23 particles with the Coulomb repulsion 1/r in a periodic 2D cell

23 identical classical particles lie in a periodic cell of area 23, which is a √3 : 2 rectangle. They and their images interact by v(r) = 1/r, in a uniform neutralizing background. Enclose e₀, the least value of the energy per particle e.

Bounds, including those on the frustration, are rounded outwards (lower ones down, upper ones up) after allowing for numerical error, which can move even a round value. Gaps come from the printed bounds.

The edges are 4.463, 5.153, and the wave exp(2πik·x) with indices (n₁ n₂) has k² = q/79.674, where q = 4n₁² + 3n₂². Take Ewald's split v = s + w with s = erfc(√π r)/r, and let a hat denote the Fourier transform. Then e = b + ½ Σ s(r) + ½ Σ m ŵ(k). The first sum is over a particle's partners and images, averaged over particles, and the second over k ≠ 0, with m = |Σ exp(2πik·x)|²/529. The constant is b = [−ŝ(0) − w(0)]/2 = −2. Both sums are nonnegative, so e₀ ≥ −2.0001.

A Bravais lattice fits if its reciprocal basis has integer indices with determinant ±23. The best found are:
basis | q | first three r (partners) | ½ Σ s | ½ Σ m ŵ | e, at most
(3 4) (2 −5) | 84, 91 | 1.027 (2), 1.069 (2), 1.137 (2) | 0.020562 | 0.020562 | −1.95887
(1 5) (4 −3) | 79, 91 | 0.996 (2), 1.069 (2), 1.186 (2) | 0.02204 | 0.02204 | −1.95592
(4 1) (3 −5) | 67, 111 | 0.917 (2), 1.18 (2), 1.186 (2) | 0.028603 | 0.028603 | −1.9427
(1 4) (5 −3) | 52, 127 | 0.808 (2), 1.263 (2), 1.358 (2) | 0.05484 | 0.05484 | −1.8903
None of 304 numerical descents beats the first.

Following Delsarte and Yudin, move a function g(x) = Σ g_k cos(2πk·x)/23 from the first sum to the second. Both stay nonnegative if g lies below s summed over images and g_k ≥ −ŵ(k), and the bound rises by [g₀ − g(0)]/2. Linear programs find g, and Taylor bounds on boxes prove the inequality. Gaps are relative to the 0.0411 between b and the upper bound. Unused waves have g_k = 0, so their ½ Σ m ŵ is dropped, which is listed for the best trial on the same scale. The relaxed (dual) optimum can give an unused wave an impossible m ≤ −0.002, and the first with k² < 5.5 is named.
q up to | waves | lower bound | gap | dropped | violated | seconds
19 | 20 | −1.9969 | 93% | 50% | m(0 3) = −0.032 | 0.2
52 | 50 | −1.9820 | 56% | 50% | m(3 3) = −0.11 | 0.2
84 | 78 | −1.9795 | 50% | 26% | m(1 6) = −0.023 | 0.5
175 | 162 | −1.95984 | 2.4% | under 0.1% | m(3 7) = −0.092 | 0.5 (second of two passes)
259 | 242 | −1.95928 | 1.0% | under 0.1% | m(8 2) = −0.068 | 1.6
400 | 366 | −1.95923 | 0.88% | under 0.1% | m(8 7) = −0.029 | 1.9
So −1.95923 ≤ e₀ ≤ −1.95887.

Some waves of the best certificate, with m averaged over those related by symmetry (uncertified; 0 means zero within the solvers' tolerance):
indices | number | q | k | ŵ | ŵ + g_k | m, relaxed | m, trial
(0 1) | 2 | 3 | 0.194 | 3.23 | 3.24 | 0 | 0
(1 0) | 2 | 4 | 0.224 | 2.56 | 2.57 | 0 | 0
(1 1) | 4 | 7 | 0.296 | 1.54 | 1.54 | 0 | 0
(3 3) | 4 | 63 | 0.889 | 0.0290 | 0.00690 | 0 | 0
(2 4) | 4 | 64 | 0.896 | 0.0275 | 0.00642 | 0 | 0
(4 0) | 2 | 64 | 0.896 | 0.0275 | 0.00507 | 0 | 0
(4 1) | 4 | 67 | 0.917 | 0.0235 | 0.0029 | 0 | 0
(0 5) | 2 | 75 | 0.970 | 0.0155 | 0.00032 | 0 | 0
(4 2) | 4 | 76 | 0.977 | 0.0147 | 0 | 0.027 | 0
(1 5) | 4 | 79 | 0.996 | 0.0126 | 0 | 0.080 | 0
(3 4) | 4 | 84 | 1.027 | 0.00980 | 0 | 0.25 | 0.50
(2 5) | 4 | 91 | 1.069 | 0.00691 | 0 | 0.32 | 0.50
(4 3) | 4 | 91 | 1.069 | 0.00691 | 0 | 0.34 | 0
(5 0) | 2 | 100 | 1.120 | 0.00445 | 0 | 0.25 | 0
(5 1) | 4 | 103 | 1.137 | 0.00384 | 0 | 0.22 | 0.50
(0 6) | 2 | 108 | 1.164 | 0.00302 | 0 | 0.29 | 0
(3 5) | 4 | 111 | 1.180 | 0.00262 | 0 | 0.027 | 0
(1 6) | 4 | 112 | 1.186 | 0.00250 | 0.00074 | 0 | 0
(4 4) | 4 | 112 | 1.186 | 0.00250 | 9.4×10⁻⁵ | 0 | 0
(5 2) | 4 | 112 | 1.186 | 0.00250 | 0.0011 | 0 | 0
(8 3) | 4 | 283 | 1.885 | 1.23×10⁻⁶ | 8.9×10⁻⁶ | 0 | 0.50
Over all waves, and from unrounded values, the trial's ½ Σ (ŵ + g_k) m is 3% of the gap, with 3% from (8 3), and its pairs' s − g is the rest.

The infinite triangular crystal has e = −1.96052. This cell provably frustrates it, by between 0.0012 and 0.0017 per particle.